Certified correlations of the spin-½ Heisenberg dimerized J₁–J₂ chain

Each cell n ∈ ℤ has spins aₙ and bₙ of length ½ (ħ = 1), and

H = Σₙ [aₙ·bₙ + 0.5 bₙ·aₙ₊₁ + 0.25 (aₙ·aₙ₊₁ + bₙ·bₙ₊₁)].

Bound the mean of O = bₙ·aₙ₊₁, averaged over n, in every ground state, and then other correlations.

Bounds, including those on probabilities, are rounded outwards (lower ones down, upper ones up). Widths and probabilities come from the printed bounds.

The spectrum of O runs from −0.75 to 0.25. A matrix-product state of bond dimension χ = 2 has energy at most U = −0.749999 per cell. A ground state of H is a trial state for H + tΣₙO, so if that operator's energy is at least L(t), then t⟨O⟩ ≥ L(t) − U.

For t = 0.25, that operator is the sum of the translates of

K = 0.25 a₁·b₁ + 0.75 a₂·b₂ + 0.6 b₁·a₂ + 0.15 b₂·a₃ + 0.25 a₁·a₂ + 0.25 b₁·b₂.

The sectors of K begin at −0.7632 for total spin ½, −0.578 for 3/2 and 0.5625 for 5/2. So ⟨O⟩ ≥ (−0.764 + 0.749999)/0.25 ≥ −0.057.

For t = −0.25, take

K = 0.05 a₁·b₁ + 0.95 a₂·b₂ + 0.4 b₁·a₂ − 0.15 b₂·a₃ + 0.25 a₁·a₂ + 0.25 b₁·b₂.

The sectors of K begin at −0.758 for total spin ½, −0.740 for 3/2 and 0.4375 for 5/2. So ⟨O⟩ ≤ (−0.758 + 0.749999)/(−0.25) ≤ 0.033.

Averaged over translations, any state's density matrix on the consecutive sites a₁, b₁, a₂, b₂, a₃, b₃, a₄, b₄, a₅, b₅ (written a₁…b₅) has equal marginals on its first and last eight spins. Minimizing the energy over all such matrices, at round values of t picked with hindsight from the optimization below, gives:

t | L(t) | ⟨O⟩
−0.05 | −0.75032 | ≤ 0.0065
−0.02 | −0.750052 | ≤ 0.0027
−0.01 | −0.750013 | ≤ 0.0014
0.002 | −0.7500115 (valid, but not optimal) | ≥ −0.0063
0.005 | −0.750004 | ≥ −0.0010
0.01 | −0.750015 | ≥ −0.0016

With t optimized for each side (in places only coarsely), and shown rounded, the interval closes as follows. Each row rests on separate certificates, which are not printed, or keeps a smaller cluster's bound where that is better. Widths are fractions of the operator's spectral range.

best cluster tried of each length, by L(0) | L(0) | best t found (lower, upper) | ⟨O⟩ | width | time
a₁…b₂ | −0.750001 | 0.0017, −0.0017 | −0.0013 to 0.0013 | 0.26% | 0.2 s
a₁…a₃ | −0.750001 | 0.0017, −0.0035 | −0.0009 to 0.0008 | 0.17% | 0.3 s
a₁…b₃ | −0.750001 | 0.00357, −0.0035 | −0.0008 to 0.0008 | 0.16% | 0.3 s
a₁…a₄ | −0.750001 | 0.00357, −0.0035 | −0.0008 to 0.0008 (valid, but perhaps not optimal) | 0.16% | 0.3 s
a₁…b₄ | −0.750001 | 0.00357, −0.0035 | −0.0008 to 0.0008 (valid, but perhaps not optimal) | 0.16% | 0.5 s
a₁…a₅ | −0.750001 | 0.0035, −0.0035 | −0.0008 to 0.0008 | 0.16% | 0.9 s
a₁…b₅ | −0.750001 | 0.0035, −0.0035 | −0.0008 to 0.0008 (valid, but perhaps not optimal) | 0.16% | 3 s

Without any U, a₁…b₅ allows −0.75 to 0.25; with U = −0.279 (χ = 1), −0.75 to 0.25.

The same method bounds other means. The last two columns, from the density matrix that gives L(0) and from the trial state, are uncertified.

operator | spectral range | proved on a₁…b₅ | width | at L(0) | trial state
aₙ·bₙ | 1 | −0.75 to −0.74999 | 0.0010% | −0.75000 | −0.75000
bₙ·aₙ₊₁ | 1 | −0.0008 to 0.0008 (valid, but perhaps not optimal) | 0.16% | 0.0000 | 0.0000

These averages over n have consequences. The spins aₙ and bₙ are entangled for at least some n, as −0.74999 < −0.25, the limit for separable states, and form a singlet with mean probability 99.9 to 100.0%. The sign of ⟨bₙ·aₙ₊₁⟩ stays open.